The order of the S and P 1s 3ℓ levels of charges −1, −1, +2 with masses 1, 1, ∞ in a plane

Particles 1, 2 and 3 have charges −1, −1, +2 and masses 1, 1, ∞, and move in a continuous plane, with 1/r potentials. The first two are identical, with spin ½. With ħ = 1,
H = p₁²/2 + p₂²/2 − 2/r₁ − 2/r₂ + 1/r₁₂,
where r₁ and r₂ are measured from particle 3.
Without the repulsion, the second ³S, the third ¹S, the second ³P and the second ¹P levels coincide, in the shell 1s 3ℓ. Here S means angular momentum 0 with even parity under reflection, and P angular momentum 1. The superscripts 1 and 3 mean symmetry and antisymmetry in the positions of 1 and 2. In all these sectors the continuum starts at E∞ = −8, the 1s energy of the pair (1, 3). Prove in which order the levels lie, by enclosing their binding energies B = E∞ − E.

Bounds and intervals are rounded outwards (lower ends down, upper ends up). So are the percentages, which come from the printed intervals.

First-order perturbation theory, which proves no order, starts from B = 0.3200 and raises the energies by these amounts:
level | direct repulsion | exchange | B
³S | 0.2966 | −0.0174 | 0.0408
¹S | 0.2966 | 0.0174 | 0.0060
³P | 0.3261 | −0.0145 | 0.0084
¹P | 0.3261 | 0.0145 | −0.0206
It suggests the energy order ³S < ³P < ¹S < ¹P.

A proof needs an upper bound on one level to fall below a lower bound on another. Bazley's projection replaces 1/r₁₂ by the inverse of the matrix of r₁₂ on j hydrogenic states, which by Cauchy–Schwarz lowers every level. It bounds B for each level and for the next one of its sector:
level | j | B ≤ | next level's B ≤ | exponents of r₁, r₂ in its trial function
³S | 7 | 0.1001 | 0.0479 | (4, 0.68) (4.6, 4.6)
¹S | 9 | 0.0977 | 0.0471 | (4, 0.4) (4.6, 4.6)
³P | 7 | 0.0864 | 0.0432 | (4, 0.31) (4.6, 4.6)
¹P | 7 | 0.0843 | 0.0424 | (4, 0.31) (4.6, 4.6)

With ρ the bound on the next level, Temple's inequality E ≥ ⟨H⟩ − σ²/(ρ − ⟨H⟩) turns a function of small variance σ² into a lower bound, and Lehmann's method picks the best one. Rayleigh–Ritz gives the upper bound. The functions are those exponentials times angular factors and polynomials of degree up to Ω in r₁, r₂, r₁₂, with exact cusps. Some exponents were tuned beforehand with dozens of terms, which the times leave out. Brackets give the best interval for B so far, Bazley's bound included. A level is refined, up to Ω = 11 or 380 terms, only while its interval overlaps another's, and otherwise keeps its last one.
Ω = 3 (up to 15 terms, 0.1 s): ³S [0.0877, 0.1001], ¹S [0, 0.0977], ³P [0.0648, 0.0864], ¹P [0.0643, 0.0843]. In energy, this puts ³S below ³P and ¹P.
Ω = 4 (up to 37 terms, 0.5 s): ³S [0.0936, 0.1001], ¹S [0.0821, 0.0977], ³P [0.0712, 0.0864], ¹P [0.0699, 0.0843]. Nothing new is decided.
Ω = 5 (up to 73 terms, 1 s): ³S [0.0944, 0.0994], ¹S [0.0854, 0.0959], ³P [0.0764, 0.0864], ¹P [0.0740, 0.0841]. In energy, this puts ¹S below ¹P.
Ω = 6 (up to 126 terms, 7 s): ³S [0.09457, 0.09503], ¹S [0.0857, 0.0943], ³P [0.0793, 0.0863], ¹P [0.0763, 0.0838]. In energy, this puts ³S below ¹S.
Ω = 7 (up to 199 terms, 10 s): ¹S [0.0858, 0.0904], ³P [0.0804, 0.0856], ¹P [0.0772, 0.0829]. In energy, this puts ¹S below ³P.
Ω = 8 (up to 295 terms, 20 s): ³P [0.0808, 0.0841], ¹P [0.0775, 0.0810]. Nothing new is decided.

The order stays undecided for ³P against ¹P, and is proved for every other pair. Between neighbours whose order is proved, B falls by 4.4 to 9.8% from ³S to ¹S and 1.9 to 11% from ¹S to ³P. First order misplaces ³P below ¹S.